29 + 5 + 4 unequal charges on the sphere S³ with the Riesz repulsion 1/r²

38 classical particles lie on the unit sphere in ℝ⁴: 29 of kind A with charge q = 1, 5 of kind B with charge q = 4 and 4 of kind C with charge q = 6. A pair at chord distance r has the energy qq′ times 1/r². Enclose the lowest total energy E₀.

Bounds are rounded outwards (lower ones down, upper ones up). Unless stated otherwise, gaps come from the printed bounds.

With t = x·y = 1 − r²/2, two unit charges have f(t) = 1/(2 − 2t). The zonal polynomials of S³ are P₁ = t, P₂ = (4t² − 1)/3, P₃ = 2t³ − t, P₄ = (16t⁴ − 12t² + 1)/5, … By the addition theorem, Σ_ij z_i z_j P_k(t_ij) ≥ 0 for any weights z.

First take z = q. Then any h = Σ c_k P_k ≤ f with c₁, c₂, … ≥ 0 gives E₀ ≥ [5329c₀ − 253h(1)]/2, as Σq = 73 and Σq² = 253. That is the Delsarte–Yudin problem for M = 5329/253 ≈ 21.063 equal particles. If their low multipoles vanished, a particle's partners would have Σ t^j = M⟨t^j⟩ − 1, with the uniform average ⟨t^j⟩, that is −1, 4.2658, −1, 1.6329, −1, 0.6456, … The best h of degree m touches f at the nodes t of their Gauss or Radau rule, with weights w, and proves 126.5 Σ w f. The table uses the unrounded t and w.
m | t (w) | f(t) | lower bound
1 | −0.050 (20.06) | 0.4763 | 1208
2 | −1 (3.79), 0.171 (16.28) | 0.2500, 0.6034 | 1362
3 | −0.554 (9.08), 0.367 (10.98) | 0.3218, 0.7900 | 1467.0
4 | −1 (1.1), −0.395 (9.67), 0.422 (9.29) | 0.2500, 0.3584, 0.8651 | 1490.1
5 | −0.918 (1.65), −0.360 (9.35), 0.428 (9.06) | 0.2607, 0.3676, 0.8747 | 1491.9

A single h touches f at the same t for all pairs, whatever their charges. Instead give pairs of the kinds a and b their own h_ab = c_ab + Σ G_k[a, b] P_k ≤ f. If the matrices G_k are positive semidefinite, each multipole term T_k = ½ Σ_ij q_i q_j G_k[a_i, a_j] P_k(t_ij) is nonnegative, and E is a constant plus Σ_pairs qq′(f − h_ab) + Σ T_k. A certificate of degree 3, checked in interval arithmetic, is
h_AA = 0.6657 + 0.909 P₁ + 0.707 P₂ + 0.486 P₃
h_AB = 0.6622 + 0.818 P₁ + 0.587 P₂ + 0.318 P₃
h_AC = 0.6551 + 0.772 P₁ + 0.524 P₂ + 0.254 P₃
h_BB = 0.6484 + 0.739 P₁ + 0.489 P₂ + 0.21 P₃
h_BC = 0.6379 + 0.696 P₁ + 0.435 P₂ + 0.167 P₃
h_CC = 0.6268 + 0.657 P₁ + 0.389 P₂ + 0.134 P₃
The G_k pass an exact positivity test, with determinants 2.1×10⁻⁶, 7.3×10⁻⁷, 8.6×10⁻⁷. The constant is qq′c_ab for each pair, less ½q² Σ_k G_k[a, a] for each particle:
E₀ ≥ 406 × 0.6657 + 580 × 0.6622 + 696 × 0.6551 + 160 × 0.6484 + 480 × 0.6379 + 216 × 0.6268 − 14.5 × 2.102 − 40 × 1.438 − 72 × 1.18 = 1482.6656.

Semidefinite programs give the best certificates. The middle columns are the dual optimum's nearest shell with at least 0.05 partners, as t (partners), and are uncertified.
degree | A around A | A around B | A around C | B around B | B around C | C around C | lower bound | seconds
1 | 0.018 (28) | −0.024 (29) | −0.051 (29) | −0.067 (4) | −0.096 (5) | −0.126 (3) | 1210 | 0.1
2 | 0.274 (21.47) | 0.211 (22.56) | 0.168 (25.66) | 0.141 (3.82) | 0.095 (3.84) | 0.046 (2.27) | 1367 | 0.2
3 | 0.525 (14.01) | 0.424 (13.24) | 0.358 (18.4) | 0.312 (3.99) | 0.239 (2.09) | 0.161 (2.06) | 1483.4 | 0.2
5 | 0.693 (7.8) | 0.528 (9.62) | 0.437 (14.72) | 0.35 (3.7) | 0.25 (1.78) | 0.139 (2.5) | 1536.3 | 0.3
7 | 0.718 (5.22) | 0.557 (11) | 0.493 (12.93) | 0.345 (0.92) | 0.269 (3.15) | 0.189 (0.33) | 1546.66 | 0.5
12 | 0.718 (4.99) | 0.568 (10.07) | 0.495 (13.7) | 0.366 (1.8) | 0.282 (2.1) | 0.189 (0.55) | 1547.80 | 1.1
20 | 0.718 (4.99) | 0.568 (10.05) | 0.495 (13.71) | 0.366 (1.83) | 0.282 (2.07) | 0.189 (0.56) | 1547.80 | 1.8

The best of 800 numerical descents has its nearest pairs in these ranges (up to four in a row).
pairs | t (partners) | energy of all such pairs
A around A | 0.81 to 0.47 (6), 0.41 to −0.92 (21.79), −0.98 to −1 (0.21) | 293.15
A around B | 0.63 to 0.44 (10.2), 0.23 to −0.27 (9.4), −0.37 to −0.79 (9.4) | 392.58
A around C | 0.56 to 0.41 (10.75), 0.09 to −0.68 (17.25), −0.8 to −0.89 (1) | 429.77
B around B | 0.3 to 0.24 (1.6), −0.21 to −0.26 (1.6), −0.79 (0.4), −1 (0.4) | 78.36
B around C | 0.32 to 0.27 (2.5), −0.19 (0.25), −0.26 to −0.32 (1.5), −0.8 to −0.81 (0.5) | 254.01
C around C | 0.23 to 0.18 (1.5), −0.35 (0.5), −0.6 (0.5), −0.82 (0.5) | 102.82
So 1547.80 ≤ E₀ ≤ 1550.69. Relative to the correlation energy (the 987.3 saved over random positions), the gap is 6.0% with a single h of degree 5, and with matrices 35% at degree 1, 19% at 2, 6.8% at 3, 1.5% at 5, 0.41% at 7, 0.29% at 12 and 0.29% at 20.

From unrounded values, the last gap comes from f − h on AA pairs (25%), f − h on AB pairs (15%), f − h on AC pairs (9%), T₂ (9%) and other terms, each no larger (42% in all). In the degree-20 certificate, the top eigenvectors of G₁, G₂, …, times the charges, weight a C 4.65, 3.66, 2.54, 1.37, 0.2, −0.89, −1.76, −2.24 times as much as an A, against the charge ratio 6.